Forces and potentials from energy bounds for ¹A₁ and ³A₁ in two electrons on charges 3/2, 1/2, 1/2, 1/2 and 1/2 (trigonal bipyramid, R = 2.5 bohr)

Two electrons move in the continuum around fixed point charges: X(1) and X(2) are the poles of a trigonal bipyramid with every edge R, and X(3), X(4) and X(5) go round its equator, where R = 2.5. In atomic units Ĥ = h₁ + h₂ + 1/r₁₂, with h = −∇²/2 − (3/2)/r_X(1) − (1/2)/r_X(2) − (1/2)/r_X(3) − (1/2)/r_X(4) − (1/2)/r_X(5). Energies omit the Coulomb energy among the centres, 6·(1/4)/2.5 + 3·(3/4)/2.5 + (3/4)/4.082 ≈ 1.684. The point group is C3v, with X(1) at (0, 0, 1.46), X(2) at (0, 0, −2.62) and X(3) at (1.44, 0, −0.58) and the others placed by symmetry. In each of the sectors ¹A₁ (totally symmetric) and ³A₁, the levels are E₀ ≤ E₁ ≤ …, with each multiplet counted once. What does an enclosure of E₀ prove about the exact state?

Bounds are rounded outwards (lower ones and ρ down, upper ones up), and the factor 2λ + 2c − s is rounded up. Relative widths come from the printed numbers.

Certified lower bounds on the levels of h include −1.8733 (1a₁), −1.2677 (2a₁), −0.7956 (3a₁) and −0.7449 (4a₁). Their sums bound the levels of Ĥ, as the repulsion is positive. Bazley's projection, 1/r₁₂ ≥ (Q r₁₂ Q)⁻¹ with Q spanned by the pairs of 37 orbitals, restores part of it:

sector | some low configurations without repulsion | Bazley's E₀ ≥ | Bazley's E₁ ≥
¹A₁ | (1a₁)² −3.7466, 1a₁ 2a₁ −3.1410, 1a₁ 3a₁ −2.6689 | −3.0478 | −2.6671
³A₁ | 1a₁ 2a₁ −3.1410, 1a₁ 3a₁ −2.6689, 1a₁ 4a₁ −2.6182 | −2.7805 | −2.3735

A normalized ψ of K correlated Gaussians has λ = ⟨Ĥ⟩ and r = (Ĥ − λ)ψ. Even with half its kinetic energy, h is certified to stay above −3.3. So with T the electrons' kinetic energy and any s > 0, Ĥ + c ≥ (T + s)/2 for c = 6.6 + s/2. Given ρ ≤ E₁ and μ ≥ ⟨r|(Ĥ + c)⁻¹|r⟩, the weighted Temple inequality bounds λ − E₀ by ε = μ(ρ + c)/(ρ − λ). Where Bazley's bound on E₀ is closer, ε is the distance to that. The part χ of ψ orthogonal to the exact state lies above ρ and has ⟨χ|Ĥ − E₀|χ⟩ ≤ ε, so ‖χ‖² ≤ b = ε/(ρ − λ) and ⟨χ|T|χ⟩ ≤ τ = 2ε + (2λ + 2c − s)b. By hydrogen's inequality ⟨χ|1/r|χ⟩ ≤ ‖χ‖‖∇χ‖, its 1/r₁₂ is at most √(bτ), and its Σ1/r over both electrons twice that. For an operator A ≥ 0, √⟨A⟩ obeys the triangle inequality, so the exact mean lies between the two values (√⟨ψ|A|ψ⟩ ± √⟨χ|A|χ⟩)², once the larger is divided by 1 − b. Each step is rounded outwards, with μ covering the rounding of λ, and each ± has one more unit in its last digit for the rounding of the root before it.

¹A₁ has ρ = −2.668, s = 2 and c = 7.6. Some smaller bases give:

K | λ | μ | ε | b | τ | √(T in ψ) ± √τ | exact T
32 | −3.01759 | 0.000632 | 0.00892 | 0.0256 | 0.202 | 1.191 ± 0.451 | [0.5, 2.8]
64 | −3.01783 | 8.75×10⁻⁵ | 0.00124 | 0.00355 | 0.0280 | 1.192 ± 0.169 | [1.04, 1.86]

At K = 128 (72 s), λ = −3.017867 and μ = 8.04×10⁻⁶. Rounding up, ε = 0.000114, b = 0.000114/0.349867 = 0.000326, τ = 2·0.000114 + 7.17·0.000326 = 0.00257 and √(bτ) = 0.000916.

A | mean in ψ | its root ± √(bound in χ) | exact mean | relative width
T | 1.41981 | 1.1916 ± 0.0508 | [1.30, 1.55] | 18%
1/r₁₂ | 0.57450 | 0.7580 ± 0.0304 | [0.529, 0.622] | 16%
Σ1/r_X(1) | 2.19684 | 1.4822 ± 0.0430 | [2.07, 2.33] | 12%
Σ1/r_X(2) | 0.60962 | 0.7808 ± 0.0430 | [0.54, 0.68] | 23%
Σ1/r_X(3) | 0.94140 | 0.9703 ± 0.0430 | [0.85, 1.03] | 19%

³A₁ has ρ = −2.374, s = 2 and c = 7.6. Some smaller bases give:

K | λ | μ | ε | b | τ | √(T in ψ) ± √τ | exact T
16 | −2.7749 | 0.00367 | 0.0056 | 0.0140 | 0.119 | 1.253 ± 0.346 | [0.8, 2.6]
32 | −2.77647 | 0.000598 | 0.00403 | 0.0101 | 0.0854 | 1.253 ± 0.294 | [0.9, 2.5]
64 | −2.77672 | 7.91×10⁻⁵ | 0.00103 | 0.00256 | 0.0217 | 1.253 ± 0.149 | [1.21, 1.98]

At K = 128 (69 s), λ = −2.776752 and μ = 9.32×10⁻⁶. Rounding up, ε = 0.000121, b = 0.000121/0.402752 = 0.000301, τ = 2·0.000121 + 7.65·0.000301 = 0.00255 and √(bτ) = 0.000877.

A | mean in ψ | its root ± √(bound in χ) | exact mean | relative width
T | 1.57065 | 1.2533 ± 0.0506 | [1.44, 1.71] | 17%
1/r₁₂ | 0.34041 | 0.5834 ± 0.0298 | [0.306, 0.377] | 21%
Σ1/r_X(1) | 1.89195 | 1.3755 ± 0.0420 | [1.77, 2.01] | 13%
Σ1/r_X(2) | 0.82610 | 0.9089 ± 0.0420 | [0.75, 0.91] | 19%
Σ1/r_X(3) | 0.95790 | 0.9787 ± 0.0420 | [0.87, 1.05] | 19%

The total energy E is E₀ ∈ [λ − ε, λ] plus the centres' own [1.6837, 1.6838]. The virial theorem gives the force on a uniform stretch, −R dE/dR = E + ⟨T⟩:

state | E | E + ⟨T⟩ | dE/dR | the frame tends to
¹A₁ | [−1.3343, −1.3340] | [−0.0343, 0.2160] | [−0.09, 0.02] | undecided
³A₁ | [−1.0932, −1.0929] | [0.3468, 0.6171] | [−0.25, −0.13] | expand

The exact means are ordered (with overlapping ones in braces) as follows.
T: {¹A₁, ³A₁}
1/r₁₂: ³A₁ < ¹A₁
Σ1/r_X(1): ³A₁ < ¹A₁
Σ1/r_X(2): ¹A₁ < ³A₁
Σ1/r_X(3): {¹A₁, ³A₁}